A screened interlayer exciton in a magnetic field

For layers 3 apart with screening length r₀ = 10, the attraction is modelled as v = ∫₀^∞ e^(−t) dt/√(r² + 9 + 100t²). In excitonic units the relative motion in the continuum plane has H = −½∇² + V, with V = −v + 0.00125r² for equal masses and zero pseudomomentum in a field B = 0.1. Enclose E, the second level with angular momentum m = 0.

Bounds are rounded outwards (lower ones down, upper ones up), and coefficients so as to lower each tangent and raise the parabola. Gaps and percentages come from the printed numbers.

Near 0, v ≈ 0.1565, and far out v ≈ 1/r − 104.5/r³. Since V ≥ −1/r, the Coulomb level with one node, n = 3/2, gives E ≥ −1²/(2·1.5²) = −2/9. V is convex in 1/r, so it lies above its tangent at r = 4.7, 0.0197 − 0.4847/r. Hence E ≥ 0.0197 − 0.4847²/(2·1.5²) ≥ −0.0326. V is concave in r², so it lies below the parabola −0.1165 + 0.001771r² that touches at r = 7. Its frequency is ω = √0.003542, so E ≤ −0.1165 + 3ω ≤ 0.0621.

Some values, each from the unrounded v:
r | r·v | V | tangent | parabola
0.2 | 0.0313 | −0.156 | −2.40 | −0.116
0.7 | 0.108 | −0.154 | −0.673 | −0.116
2 | 0.285 | −0.137 | −0.223 | −0.109
3 | 0.390 | −0.119 | −0.142 | −0.101
5 | 0.540 | −0.0767 | −0.0772 | −0.0722
7 | 0.637 | −0.0298 | −0.0495 | −0.0297
10 | 0.732 | 0.0518 | −0.0288 | 0.0606
20 | 0.873 | 0.456 | −0.00454 | 0.592
30 | 0.926 | 1.09 | 0.00354 | 1.48

Temple's E ≥ ⟨H⟩ − variance/(ρ − ⟨H⟩) needs a floor ρ under all but two levels of m = 0. The tangent at r = 6.4, with n = 5/2, gives 0.1089 − 0.9815²/(2·2.5²) ≥ 0.0318, which is below E. Counting nodes in a staircase below V gives ρ = 0.159.

Lehmann's and Ritz's bounds from (1 + αr)exp(−αr), with a geometric sequence of α chosen afresh in each row. The moments (uncertified) are Ritz's, and the variance is that of the mixture with the highest Temple bound. Gaps are relative to the last ⟨v⟩.
functions | first α | ratio | ⟨r⟩ | ⟨v⟩ | variance | lower | upper | gap/⟨v⟩ | seconds, given the α
2 | 0.39 | 1.2 | 6.99 | 0.0984 | 0.0054 | 0.008 | 0.069 | 0.61 | 0.06
3 | 0.46 | 1.3 | 6.79 | 0.0984 | 0.0014 | 0.042 | 0.057 | 0.15 | 0.02
4 | 0.6 | 1.2 | 6.41 | 0.101 | 7.0e-4 | 0.0479 | 0.0530 | 0.051 | 0.03
6 | 0.5 | 1.2 | 6.48 | 0.0997 | 1.6e-4 | 0.05097 | 0.05185 | 0.0088 | 0.03
9 | 0.4 | 1.2 | 6.51 | 0.0994 | 1.2e-5 | 0.051644 | 0.051694 | 5.0e-4 | 0.05
13 | 0.3 | 1.2 | 6.51 | 0.0995 | 8.4e-7 | 0.0516779 | 0.0516833 | 5.4e-5 | 0.06
18 | 0.2 | 1.2 | 6.51 | 0.0995 | 3.3e-8 | 0.05168257 | 0.05168286 | 2.9e-6 | 0.1

So 0.05168257 ≤ E ≤ 0.05168286. Half of the variance comes from r < 3.0 with two functions, and from r < 21 with 18. Relative to ⟨v⟩, the earlier lower bounds fall short of the best upper one by 275% (Coulomb) and 85% (tangent).

Varying B:
B | tangent | parabola | lower | upper
0.035 | −0.0622 | −0.0129 | −0.025461 | −0.025460
0.07 | −0.0479 | 0.0252 | 0.013826 | 0.013829
0.1 | −0.0326 | 0.0621 | 0.051682 | 0.051683
0.14 | −0.0095 | 0.1141 | 0.104902 | 0.104915
0.28 | 0.0815 | 0.3079 | 0.301392 | 0.301415